Weighted Anderson clusters for the spin-(3/2, ½) Heisenberg comb on a J₁–J₂ backbone

Each cell n ∈ ℤ has spins aₙ and bₙ of lengths 3/2 and ½ (ħ = 1), and

H = Σₙ [aₙ·aₙ₊₁ + aₙ·bₙ − 0.75 aₙ·aₙ₊₂].

Bound the ground-state energy per cell, e, by sharing each coupling among its copies in a finite cluster, equally and then optimally.

Gaps and percentage ranges come from the printed, rounded bounds, and the ranges are rounded outwards (lower ends down, upper ends up).

If the translates of K add up to H, then e is at least K's lowest level. All bounds are verified and rounded outwards. On the consecutive sites a₁, b₁, a₂, b₂, a₃ (written a₁…a₃), equal shares give

K = (1/2) (a₁·a₂ + a₂·a₃ + a₁·b₁ + a₂·b₂) − (3/4) a₁·a₃.

The lowest sectors of K begin at −4.841 for total spin ½ (8 multiplets), −5.58202 for 3/2 (13), −4.803 for 5/2 (12) and −3.280 for 7/2 (8). So e ≥ −5.583.

On a₁…a₄, equal shares give

K = (1/3) (a₁·a₂ + a₂·a₃ + a₃·a₄ + a₁·b₁ + a₂·b₂ + a₃·b₃) − (3/8) (a₁·a₃ + a₂·a₄).

The lowest sectors of K begin at −5.528 for total spin ½ (46 multiplets), −5.266 for 3/2 (74), −4.802 for 5/2 (78) and −4.117 for 7/2 (62). So e ≥ −5.528.

The lowest multiplet has ⟨a₁·a₂⟩ = −2.86, ⟨a₂·a₃⟩ = −2.71 and ⟨a₃·a₄⟩ = −2.96; ⟨a₁·b₁⟩ = −1.10, ⟨a₂·b₂⟩ = −1.03 and ⟨a₃·b₃⟩ = −0.98; ⟨a₁·a₃⟩ = 2.172 and ⟨a₂·a₄⟩ = 2.218. To first order, moving part of a positive coupling to a copy with a higher mean, or of a negative coupling to a copy with a lower mean, raises the level, though the joint optimum need not follow this for every copy. Optimizing and rounding gives

K = 0.2 a₁·a₂ + 0.45 a₂·a₃ + 0.35 a₃·a₄ + 0.2 a₁·b₁ + 0.25 a₂·b₂ + 0.55 a₃·b₃ − 0.75 a₁·a₃.

The lowest sectors of K begin at −5.5021 for total spin ½, −5.298 for 3/2, −4.911 for 5/2 and −4.310 for 7/2. So e ≥ −5.503. This cluster's −5.502 in the table below uses the shares before rounding.

Matrix-product states of bond dimension χ give e ≤ −5.077 (χ = 2), −5.159 (χ = 4), −5.187 (χ = 8), −5.193 (χ = 16) and −5.195 (χ = 32 to 48). For 6 of the 9 clusters tried, picked by their results, the table has the lower bound with equal shares, that level's total spin, and the bound with optimized shares. A gap is the distance to −5.195 as a fraction of |e| ≈ 5.195.

cluster | spins | states | equal shares | total spin | gap | optimized | gap | time
a₁…a₃ | 5 | 256 | −5.583 | 3/2 | 7.5% | −5.570 | 7.2% | 0.05 s
a₁…b₃ | 6 | 512 | −5.591 | 1 | 7.6% | −5.565 | 7.1% | 0.08 s
a₁…a₄ | 7 | 2048 | −5.528 | ½ | 6.4% | −5.502 | 5.9% | 0.1 s
b₁…a₅ | 8 | 4096 | −5.528 | degenerate | 6.4% | −5.502 | 5.9% | 0.2 s
b₁…b₅ | 9 | 8192 | −5.529 | ½ | 6.4% | −5.502 | 5.9% | 0.5 s
a₁…a₅ | 9 | 16384 | −5.391 | 3/2 | 3.8% | −5.356 | 3.1% | 5 s

So −5.356 ≤ e ≤ −5.195. The lower bound comes from the row a₁…a₅, whose shares are listed below. The cluster b₁…b₅, which cuts a₁·a₂, a₁·b₁, a₀·a₂, a₁·a₃ on the left and a₅·a₆, a₄·a₆, a₅·a₇ on the right, leaves an optimized gap of 0.307, which is 1.9 times the 0.161 of a₁…a₅, which cuts a₀·a₁, a₋₁·a₁, a₀·a₂ on the left and a₅·a₆, a₅·b₅, a₄·a₆, a₅·a₇ on the right. On a₁…a₄ optimizing gains 0.026. With the rest kept equal, reweighting aₙ·aₙ₊₁ and aₙ·bₙ alone recovers 91% of the unrounded gain; aₙ·aₙ₊₂ alone, 23% (separate gains need not add up).

On a₁…a₅, the rounded shares below, listed from left to right, prove e ≥ −5.356. At the optimum, some state of the lowest level gives all copies of a term one mean. The means are uncertified.

term | copies' means at equal shares | new shares | common mean at the optimum | trial state
aₙ·aₙ₊₁ | −2.80, −2.68, −2.67, −2.90 | 0.27, 0.23, 0.23, 0.27 | −2.710 | −2.641
aₙ·bₙ | −1.11, −0.97, −1.00, −0.96 | 0.04, 0.42, 0.12, 0.42 | −1.015 | −0.984
aₙ·aₙ₊₂ | 2.16, 2.11, 2.21 | 0, −0.79, 0.04 | 2.174 | 2.094

The classical energy is −4.6875, so fluctuations deepen it by 10.8 to 14.3%. Linear spin-wave theory gives −5.1628, above [−5.356, −5.195].

With coupling J on aₙ·aₙ₊₂, the cluster a₁…a₄ has these rounded best shares. The upper bounds use χ ≤ 16.

J | equal-share bound | shares of aₙ·aₙ₊₁ | aₙ·bₙ | aₙ·aₙ₊₂ | e ≥ | e ≤
−0.375 | −4.712 | 0.2, 0.45, 0.35 | 0.15, 0.3, 0.55 | −0.4, 0.025 | −4.677 | −4.422
−1.125 | −6.355 | 0.15, 0.5, 0.35 | 0.25, 0.2, 0.55 | −1.05, −0.075 | −6.335 | −5.987
−1.5 | −7.188 | 0.15, 0.45, 0.4 | 0.3, 0.15, 0.55 | −1.4, −0.1 | −7.171 | −6.795
−2.25 | −8.862 | 0.15, 0.45, 0.4 | 0.3, 0.15, 0.55 | −2.1, −0.15 | −8.848 | −8.430